Error bounds on the dipole moment μ_y of HSiO

HSiO lies in the yz plane, with z pointing from Si to O and H on the +y side. It has Si–H = 1.54 Å, Si–O = 1.55 Å and ∠HSiO = 118°. Ĥ is the Coulomb Hamiltonian of 9 electrons (14 more are frozen) in 8 orbitals: 7a′² 8a′² 9a′² 2a″² 10a′¹ of Hartree–Fock (ROHF) in cc-pVDZ, and the 3 virtual combinations closest to the STO-3G space. Its rounded integrals define a finite-basis problem, not the continuum one. Energies are in mEh, with totals counted from E(ROHF) = −364.309 Eh. The spin-averaged Fock levels are 7a′ −652 (47% on Si), 8a′ −517 (61% on O), 9a′ −465 (83% on O), 2a″ −449 (80% on O), 10a′ −188 (72% on Si), 3a″ 172 (80% on Si), 11a′ 424 (59% on Si) and 12a′ 545 (70% on Si). Percentages are uncertified weights of orbitals on atoms and, below, of vectors in excitations i → a of the ROHF determinant (only the largest are listed).

ψ is the lowest of 1204 ²A′ states (in Cs), and A is the dipole moment μ_y, Σqy over all charges q, about the centre of nuclear charge (in D). Operators are projected on these states. Enclose ⟨A⟩ in ψ from the means E, a and standard deviations σ, Δ of Ĥ, A in trial states φ: configuration interaction truncated by excitation rank. A sharp floor under the second level may be used. Bounds are rounded outwards. Widths are taken from the printed bounds; other table entries, intermediate steps and diagnostics use unrounded values.

As an exception, ratios quoted in the text come from the printed numbers. Bounds on sin θ are rounded up, and the worst-case cos θ down.

The one-electron matrix of A has the rounded eigenvalues −6.42, −2.46, −0.24, 0.28, 0.29, 0.52, 0.93, 3.64, and the frozen electrons add 3.95. Filling the unrounded ones from either end with 5 up spins and 4 down spins gives A₋ = −13.5 ≤ A ≤ A₊ = 15. Shell by shell, ROHF gives 3.950 (frozen electrons) − 2×2.445 (7a′) − 2×1.138 (8a′) + 2×0.504 (9a′) + 2×0.284 (2a″) + 1.528 (10a′) ≈ −0.11. The determinant's Δ² = 2.34² (7a′ → 10a′) + 2×1.55² (8a′ → 11a′) + 2.06² (10a′ → 11a′) + 2×0.851² (8a′ → 12a′) + 1.03² (9a′ → 10a′) + 0.928² (10a′ → 12a′) + … ≈ 4.50², and its σ² = 295² is 16% 8a′ 2a″ → 3a″ 12a′, 12% 2a″² → 3a″² and 9.9% 9a′ 2a″ → 3a″ 11a′. The second ²A′ level (84% 9a′ → 10a′), rounded down, is β = 60. A verified Cholesky factorization of Ĥ − β plus a rank-one term proves that only ψ lies below it (this step needs the whole matrix, and is not timed below).

Write ψ = φ cos θ + χ sin θ, with χ ⊥ φ. Any admixture of levels above β adds to the spread of φ's energy, so (Temple, Eckart) tan θ ≤ σ/(β − E), which for CISD is 121.9/(60 + 67.0): at worst, sin θ = 0.693 and cos θ = 0.7209. If B ⪰ 0 has mean b in φ, Cauchy–Schwarz gives ⟨B⟩ ≥ ⟨ψ|B|φ⟩²/b ≥ (b cos θ − Δ sin θ)²/b for a positive bracket (Weinhold). Here a = 0.10 and Δ = 4.195. For B = A + 13.5 the bracket is 13.60×0.7209 − 4.195×0.693 = 6.90, so ⟨A⟩ ≥ −13.5 + 6.90²/13.60 ≈ −10.0. For B = 15 − A the bracket is 14.90×0.7209 − 4.195×0.693 = 7.83, so ⟨A⟩ ≤ 15 − 7.83²/14.90 ≈ 10.9.

The same steps for each trial state, with the milliseconds taken to find it, give:
φ | dimension | ms | E | σ | a | Δ | sin θ ≤ | lower | upper
ROHF | 1 | <0.1 | 0.0 | 295 | −0.11 | 4.50 | 0.980 | A₋ | A₊
CIS | 20 | 0.3 | −5.2 | 289 | −0.01 | 4.39 | 0.976 | A₋ | A₊
CISD | 148 | 1 | −67.0 | 122 | 0.10 | 4.19 | 0.693 | −10.0 | 10.9
CISDT | 504 | 13 | −71.9 | 56.7 | 0.10 | 4.17 | 0.396 | −4.9 | 5.3
CISDTQ | 936 | 71 | −73.1 | 25.2 | 0.11 | 4.16 | 0.187 | −1.9 | 2.2
CISDTQ5 | 1154 | 140 | −73.2 | 5.34 | 0.11 | 4.16 | 0.0401 | −0.24 | 0.47
CISDTQ56 | 1201 | 160 | −73.2 | 1.47 | 0.11 | 4.16 | 0.0110 | 0.02 | 0.21

The ROHF value, −0.114, is first excluded by CISDTQ56, and that proves that correlation in this space raises ⟨A⟩ by 0.13 to 0.33 D. ⟨A⟩ is positive, as CISDTQ56 is the first to prove; ROHF has it wrong. The width at CISDTQ56 is 83% of 0.228, the distance from ROHF's −0.114 to the uncertified true 0.114.

Diagonalization (uncertified) gives E₀ = −73.25 and ⟨A⟩ = 0.114, and locates the slack. For some of the trial states, the table compares the bound on sin θ that an exact E₀ would allow with the true value, and then shows what the error χ is made of and how much it changes ⟨A⟩:
φ | E − E₀ | Eckart's √((E − E₀)/(β − E₀)) | true sin θ | χ | unsigned cosine of χ and (A − a)φ | linear term, sin 2θ ⟨χ, Aφ⟩ | ⟨A⟩ − a
CISD | 6.2 | 0.22 | 0.062 | 65% triples | 0.032 | 0.016 | 0.019
CISDT | 1.4 | 0.11 | 0.026 | 83% quadruples | 0.055 | 0.012 | 0.013
CISDTQ | 0.18 | 0.037 | 0.0075 | 87% 5-fold excitations | 0.0083 | −0.00052 | −0.00052
CISDTQ5 | 0.0068 | 0.0072 | 0.0013 | 90% 6-fold excitations | 0.010 | 0.00011 | 0.00011
CISDTQ56 | 0.00043 | 0.0018 | 0.00030 | 96% 7-fold excitations | 0.0037 | 9.2×10⁻⁶ | 9.4×10⁻⁶

At CISDT, the bound on sin θ is 15 times the truth: it allows for an error only 133 above E₀, while the root-mean-square excitation is 2190. For CISDT, (A − a)φ is 93% singles and χ mainly quadruples, and taking the two as parallel overstates the linear term 18-fold.

With CISDTQ56's sin θ ≤ 0.0110, other observables are bounded too:
observable | range | ROHF | a | Δ | lower | upper
number of promoted electrons, the total occupation of the orbitals that ROHF leaves empty | [0, 6] | 0 | 0.117 | 0.442 | 0.107 | 0.128
occupation of 3a″, the number of electrons in that orbital | [0, 2] | 0 | 0.063 | 0.301 | 0.056 | 0.071

Varying ∠HSiO, with new orbitals, CISDTQ56 gives:
∠HSiO | β − E | σ | sin θ ≤ | range | a | Δ | lower | upper
118° | 133 | 1.47 | 0.0110 | [−13.5, 15] | 0.11 | 4.16 | 0.02 | 0.21
140° | 167 | 1.46 | 0.00874 | [−12, 13.5] | 0.48 | 3.59 | 0.41 | 0.54
160° | 184 | 1.59 | 0.00864 | [−10.1, 11.3] | 0.93 | 3.15 | 0.87 | 0.99

So ⟨A⟩ rises at each step from 118° to 160°.